Cutting planes from counting electrons and coupling spins: 7 electrons in 6 orbitals of CH₂=CH···Cl···Cl with Cl1 1.82 Å from C2 and 4.22 Å from Cl7

The reacting complex CH₂=CH···Cl···Cl, with Cl1 1.82 Å from C2 and 4.22 Å from Cl7, in a straight line. It lies in the xy plane. Bond lengths in Å: C2–C3 1.32. We keep 7 electrons in 6 localized ROHF/6-31G* orbitals of the doublet, and freeze the other 42. Filled in the mean field: 1 = σ(C2–C3), 2 = pz(Cl1), 3 = πz(C2–C3). Half filled: 4 = p(Cl7). Empty: 5 = πz*(C2–C3), 6 = σ*(C2–C3).

H = Σ h_pq E_pq + ½ Σ (pq|rs)(E_pq E_rs − δ_qr E_ps), where E_pq = a_p†a_q + b_p†b_q, and a and b annihilate up and down electrons. Our bounds are for this finite model, defined by these rounded integrals, with h_pq = h_qp, (pq|rs) = (qp|rs) = (rs|pq) and all others zero. All energies are in millihartree.
h11 = −3240, h22 = −2008, h33 = −2395, h44 = −1134, h55 = −2115, h66 = −1864, h16 = −66, h23 = −55, h25 = −56, h35 = −100
(11|11) = 777, (11|22) = 231, (11|33) = 530, (11|44) = 82, (11|55) = 519, (11|66) = 688, (22|22) = 520, (22|33) = 225, (22|44) = 122, (22|55) = 232, (22|66) = 230, (33|33) = 464, (33|44) = 82, (33|55) = 467, (33|66) = 506, (44|44) = 543, (44|55) = 82, (44|66) = 82, (55|55) = 497, (55|66) = 523, (66|66) = 666
(13|13) = 71, (15|15) = 25, (16|16) = 141, (23|23) = 3, (25|25) = 10, (26|26) = 1, (35|35) = 136, (36|36) = 29, (56|56) = 41
(11|16) = 7, (11|23) = −4, (11|25) = 31, (11|35) = 7, (22|16) = 24, (22|23) = 7, (22|25) = −39, (22|35) = 39, (33|16) = 6, (33|23) = −1, (33|25) = 28, (33|35) = 7, (44|16) = 3, (44|25) = −6, (44|35) = 5, (55|23) = −2, (55|25) = 30, (66|23) = −3, (66|25) = 32, (66|35) = 1
(12|13) = −2, (12|15) = 2, (12|36) = 2, (12|56) = −2, (13|15) = 3, (13|26) = 4, (13|36) = 2, (13|56) = 49, (15|26) = −1, (15|36) = 26, (15|56) = 1, (16|23) = 12, (16|25) = −4, (16|35) = 105, (23|35) = 16, (25|35) = −5, (26|36) = −1, (26|56) = 3

How far can a lower bound on the energy E of the lowest doublet be raised by linear inequalities that can be derived by hand, with no new matrix conditions? The variational 2-RDM (two-electron reduced density matrix) lower bound, or bootstrap, is a semidefinite program. Its unknowns are the one- and two-body moments (expectation values), and it minimizes ⟨H⟩ under conditions that the true state meets. The moments that it finds, the minimizer, need not be those of any state. They can be taken real, and averaged over spin rotations and the changes of orbitals' signs that leave H unchanged. For an open shell, averaging over rotations makes the program smaller but the bound weaker. We start with the sum rules ⟨N⟩ = 7, ⟨E_pq N⟩ = 7⟨E_pq⟩ and ⟨S²⟩ = ¾, and with ⟨O†O⟩ ≥ 0 for every O that removes two electrons (the P condition), adds two (Q) or moves one (G). At each step we try several further conditions, and keep the cheapest that gains at least three quarters as much as the best.

For orbital 1, say, α1 = a1†a1, β1 = b1†b1, α1′ = 1 − α1, n1 = E11, m1 = 2 − n1, q1 = n1 − 1, S1 is its spin, and z1, s1 and d1 project on zero, single and double occupation. A configuration lists the number of electrons in each orbital. The upper bound comes from a truncated configuration-interaction (CI) trial state, here CI in the configurations 222100, 220120, 121111, 022102, 211120, 020122, 220102 and 022120, at −10340.002. Its main configurations, with their weights rounded down, are 222100 95.6%, 220120 3.2%, 121111 0.73%, 022102 0.23%, 211120 0.05%, 020122 0.02%. We build several such states with the help of full CI, which is affordable here, and pick one with a small error. Full CI also guides the search, by showing how much is left to gain. Numbers are computed in floating point unless they are called proved. Proved bounds are rounded outwards. Unproved energies and gains can be off by 1 in their last digit, as we round them so that they add up. Working uses the printed numbers, an expectation value given without working uses the unrounded moments, and a 0 may be a small number rounded.

Step 1. P, Q and G give −10341.640, which leaves a gap of 1.638. We show a few of the moments, rounded, in units of 10⁻⁴. We mostly pick ones that differ a lot from the trial state's, or that a test below depends on.
moment | meaning | trial state | minimizer
d6 | σ*(C2–C3) doubly occupied | 28 | 35
n5 | electrons in πz*(C2–C3) | 739 | 798
m1n6 | holes in σ(C2–C3) times electrons in σ*(C2–C3) | 176 | 203
S3·S6 | spin correlation of πz(C2–C3) and σ*(C2–C3) | 18 | 22
S4·S5 | spin correlation of p(Cl7) and πz*(C2–C3) | 0 | −23
S5·S6 | spin correlation of πz*(C2–C3) and σ*(C2–C3) | −34 | −49
E51E63 | electrons from σ(C2–C3) to πz*(C2–C3) and from πz(C2–C3) to σ*(C2–C3) | 64 | −83
Against the trial state, the minimizer changes the terms of H that move no electrons by +2.57. Among the others, it saves most on moving two electrons from σ(C2–C3) and πz(C2–C3) to πz*(C2–C3) and σ*(C2–C3) (−1.73), then a pair from σ(C2–C3) to σ*(C2–C3) (−0.90), then a pair from πz(C2–C3) to πz*(C2–C3) (−0.68).

To find the numbered tests, we scan thousands of simple inequalities at the minimizer, and pick a few that it breaks, favouring short ones with a large estimated gain.

(1) The spin of πz(C2–C3) can couple to σ*(C2–C3) only while that holds one electron, and S3·S6 is −¾ in a singlet and ¼ in a triplet. So S3·S6 ≤ ¼ s6.
⟨¼ s6 − S3·S6⟩ = ¼(65) − 22 = −5.75, which is impossible. The trial state gives 0.1.

(2) The spin of σ*(C2–C3) can't pair fully with σ(C2–C3) and πz*(C2–C3) at once. They have spin j ≤ 1, and its product with a spin ½ is at least −(j + 1)/2. So S6·(S1 + S5) ≥ −s6.
⟨s6 + S1·S6 + S5·S6⟩ = 65 + (−39) + (−49) = −23, which is impossible. The trial state gives 0.1.

(3) X = α1′ + α3′ − α6 takes integer values, so X(X − 1) ≥ 0.
⟨½X(X − 1)⟩ = ⟨α6 + α1′α3′ − α1′α6 − α3′α6⟩ = 68 + 11 − 64 − 20 = −5, which is impossible. The trial state gives 0.

A condition's cost is its number of Lagrange multipliers: one for an equation or inequality, and r(r + 1)/2 for each spin block with r rows, which makes 2034 for P, Q and G. Its gain is the rise in the bound when we add it and solve again.
condition | cost | gain
(1) alone | 1 | 0.070
(2) alone | 1 | 0.323
(3) alone | 1 | 0.062
(3) for every choice of orbitals | 20 | 0.343
(1) for every choice of orbitals | 30 | 0.129
(2) for every choice of orbitals | 60 | 0.453
We keep (3) for every choice of orbitals, and the gap falls to 1.295.

Step 2. The unit is now 10⁻⁵.
moment | meaning | trial state | minimizer
n5 | electrons in πz*(C2–C3) | 7392 | 7850
m3q4 | holes in πz(C2–C3) times excess electrons in p(Cl7) | 0 | 173
q4n5 | excess electrons in p(Cl7) times electrons in πz*(C2–C3) | 0 | 184
S1·S5 | spin correlation of σ(C2–C3) and πz*(C2–C3) | 183 | 245
E53² | a pair from πz(C2–C3) to πz*(C2–C3) | −35350 | −36339

(4) X = α4 + β4 − α5 takes integer values, so X(X − 1) ≥ 0.
⟨½X(X − 1)⟩ = ⟨α5 + α4β4 − α4α5 − β4α5⟩ = 3925 + 7 − 2002 − 2015 = −85, which is impossible. The trial state gives 0.

(5) An orbital that is empty or doubly occupied acts as a spin ½ (Anderson's pseudospin), which adding a pair flips. W = ¼[(n3 − 1)(n4 − 1) − (E34² + E43²)] is a product of the pseudospins of πz(C2–C3) and p(Cl7). It is ¼ or −¾ if neither is singly occupied, and otherwise 0. So W ≥ −¾(1 − s4).
⟨¾(1 − s4) + W⟩ = ⟨¾ + ¼ q4 − ¾ s4 − ¼ m3q4 − ½ E43²⟩ = 75000 + ¼(7) − ¾(99993) − ¼(173) − ½(0) ≈ −36, which is impossible. The trial state gives 0.

(6) The spin of πz*(C2–C3) can couple to σ(C2–C3) only while that holds one electron. So S1·S5 ≤ ¼ s1.
⟨¼ s1 − S1·S5⟩ = ¼(721) − 245 ≈ −65, which is impossible. The trial state gives 1.1.

condition | cost | gain
(4) alone | 1 | 0.015
(5) alone | 1 | 0.008
(6) alone | 1 | 0.056
(2) alone | 1 | 0.093
(4) for every choice of orbitals | 30 | 0.015
(5) for every choice of orbitals | 30 | 0.008
(6) for every choice of orbitals | 30 | 0.120
(2) for every choice of orbitals | 60 | 0.119
We keep (2) alone, and the gap falls to 1.202.

Step 3. The unit is now 10⁻⁴.
moment | meaning | trial state | minimizer
z3 | πz(C2–C3) empty | 328 | 361
m3n5 | holes in πz(C2–C3) times electrons in πz*(C2–C3) | 1389 | 1477
q4n5 | excess electrons in p(Cl7) times electrons in πz*(C2–C3) | 0 | 22
S1·S4 | spin correlation of σ(C2–C3) and p(Cl7) | 0 | 23
E61² | a pair from σ(C2–C3) to σ*(C2–C3) | −1002 | −1092

(7) W = ¼[(n4 − 1)(n5 − 1) + (E45² + E54²)] is a product of the pseudospins of p(Cl7) and πz*(C2–C3). It is ¼ or −¾ if neither is singly occupied, and otherwise 0. So W ≤ ¼(1 − s4).
⟨¼(1 − s4) − W⟩ = ⟨¼ + ¼ q4 − ¼ s4 − ¼ q4n5 − ½ E54²⟩ = 2500 + ¼(1) − ¼(9999) − ¼(22) − ½(0) = −5, which is impossible. The trial state gives 0.

(8) X = α5 + β5 − α2′ − α3′ takes integer values, so X(X − 1) ≥ 0.
⟨½X(X − 1)⟩ = ⟨α2′ + α3′ + α2′α3′ − α2′α5 − α2′β5 − α3′α5 − α3′β5 + α5β5⟩ = 4 + 384 + 0 − 4 − 4 − 378 − 360 + 348 = −10, which is impossible. The trial state gives 3. Mixing in 10/13 ≈ 77% of the trial state would repair it, so alone it can close at most that much of the gap.

(9) W = S1·S3 − 3 S3·S6 vanishes unless πz(C2–C3) has an unpaired electron. If only orbital 1 has one too, W ≥ −¾, and if only 6 has, W ≥ −¾. If both have, W is −½ in the quartet and ½ ± ½√13 in the doublets. So, rounding down, W ≥ −(11/8) s3.
⟨(11/8) s3 + S1·S3 − 3 S3·S6⟩ = (11/8)(46) + (−31) − 3(21) ≈ −31, which is impossible. The trial state gives 19.6. So alone it can close at most 31/50.6 ≈ 61% of the gap.

A triangle inequality says that the probabilities of an occupation pattern on three spin orbitals and of its opposite have a nonnegative sum.
condition | cost | gain
(7) alone | 1 | 0.024
(8) alone | 1 | 0.041
(9) alone | 1 | 0.019
(6) alone | 1 | 0.021
(7) for every choice of orbitals | 30 | 0.026
(6) for every choice of orbitals | 30 | 0.063
(8) for every choice of orbitals | 60 | 0.043
(9) for every choice of orbitals | 120 | 0.022
all triangle inequalities | 440 | 0.053
We keep (6) for every choice of orbitals, and the gap falls to 1.139.

Step 4. The unit is now 10⁻⁵.
moment | meaning | trial state | minimizer
m1q4 | holes in σ(C2–C3) times excess electrons in p(Cl7) | 0 | 62
q4n6 | excess electrons in p(Cl7) times electrons in σ*(C2–C3) | 0 | 57
S3·S4 | spin correlation of πz(C2–C3) and p(Cl7) | 0 | −46
S4·S5 | spin correlation of p(Cl7) and πz*(C2–C3) | 0 | −50
E61² | a pair from σ(C2–C3) to σ*(C2–C3) | −10018 | −10933
Against the trial state, the minimizer changes the terms of H that move no electrons by +1.70. Among the others, it saves most on moving a pair from σ(C2–C3) to σ*(C2–C3) (−1.29), then a pair from πz(C2–C3) to πz*(C2–C3) (−0.85), then two electrons from σ(C2–C3) and πz(C2–C3) to πz*(C2–C3) and σ*(C2–C3) (−0.47).

(10) X = α4 + β4 − α1′ − α2′ takes integer values, so X(X − 1) ≥ 0.
⟨½X(X − 1)⟩ = ⟨α1′ + α2′ + α1′α2′ − α1′α4 − α1′β4 − α2′α4 − α2′β4 + α4β4⟩ = 675 + 47 + 2 − 354 − 352 − 28 − 28 + 12 = −26, which is impossible. The trial state gives 0.

(11) W = ¼[(n4 − 1)(n6 − 1) + (E46² + E64²)] is a product of the pseudospins of p(Cl7) and σ*(C2–C3). It is ¼ or −¾ if neither is singly occupied, and otherwise 0. So W ≤ ¼(1 − s4).
⟨¼(1 − s4) − W⟩ = ⟨¼ + ¼ q4 − ¼ s4 − ¼ q4n6 − ½ E64²⟩ = 25000 + ¼(12) − ¼(99988) − ¼(57) − ½(0) = −8.25, which is impossible. The trial state gives 0.

condition | cost | gain
(10) alone | 1 | 0.012
(11) alone | 1 | 0.001
(11) for every choice of orbitals | 30 | 0.007
(10) for every choice of orbitals | 60 | 0.031
(8) for every choice of orbitals | 60 | 0.031
all triangle inequalities | 440 | 0.015
We keep (10) for every choice of orbitals, and the gap falls to 1.108.

In one more step we solve with 4 conditions, but the one that we would keep narrows the gap by under 1%. We stop without it.

Erdahl's T1 condition is ⟨O†O + OO†⟩ ≥ 0 for any sum O of products of three annihilators. The three-body terms cancel. T2 is like T1, but for products of a creator followed by two annihilators. T2′ extends T2 by letting each of its two squares add its own single annihilators, on any of the same orbitals, to O.
These four additions cost 111, and close 32% of the gap. Leaving out each addition in turn would lose 0.135, 0.021, 0.051 and 0.031. For comparison, P, Q and G would leave 0.418 with all of T1 at a cost of 2695, or 0.179 with all of T2′ at a cost of 30201. On top of all of T2′, our inequalities would add next to nothing.

For the member of the multiplet with Sz = S, which S₊ annihilates, instead of the average over rotations, P, Q and G alone would cost 5772 and leave an energy gap of 1.394.

For the conditions that we kept, the Lagrange multipliers write H as a constant plus terms with nonnegative expectation values (a sum-of-squares certificate, too long to print). Rounding them and the trial state, checking in exact arithmetic and rounding the result outwards proves −10341.111 ≤ E ≤ −10340.002.
Evaluating the certificate in the trial state shows where the remaining gap is, rounded so as to add up: 0.024 in P, 0.152 in Q, 0.881 in G, 0.001 in (2), 0.004 in (6) for every choice of orbitals and 0.046 in (10) for every choice of orbitals. The other condition has under 0.001. Full CI gives −10340.179, so 0.177 of the gap is the trial state's own error.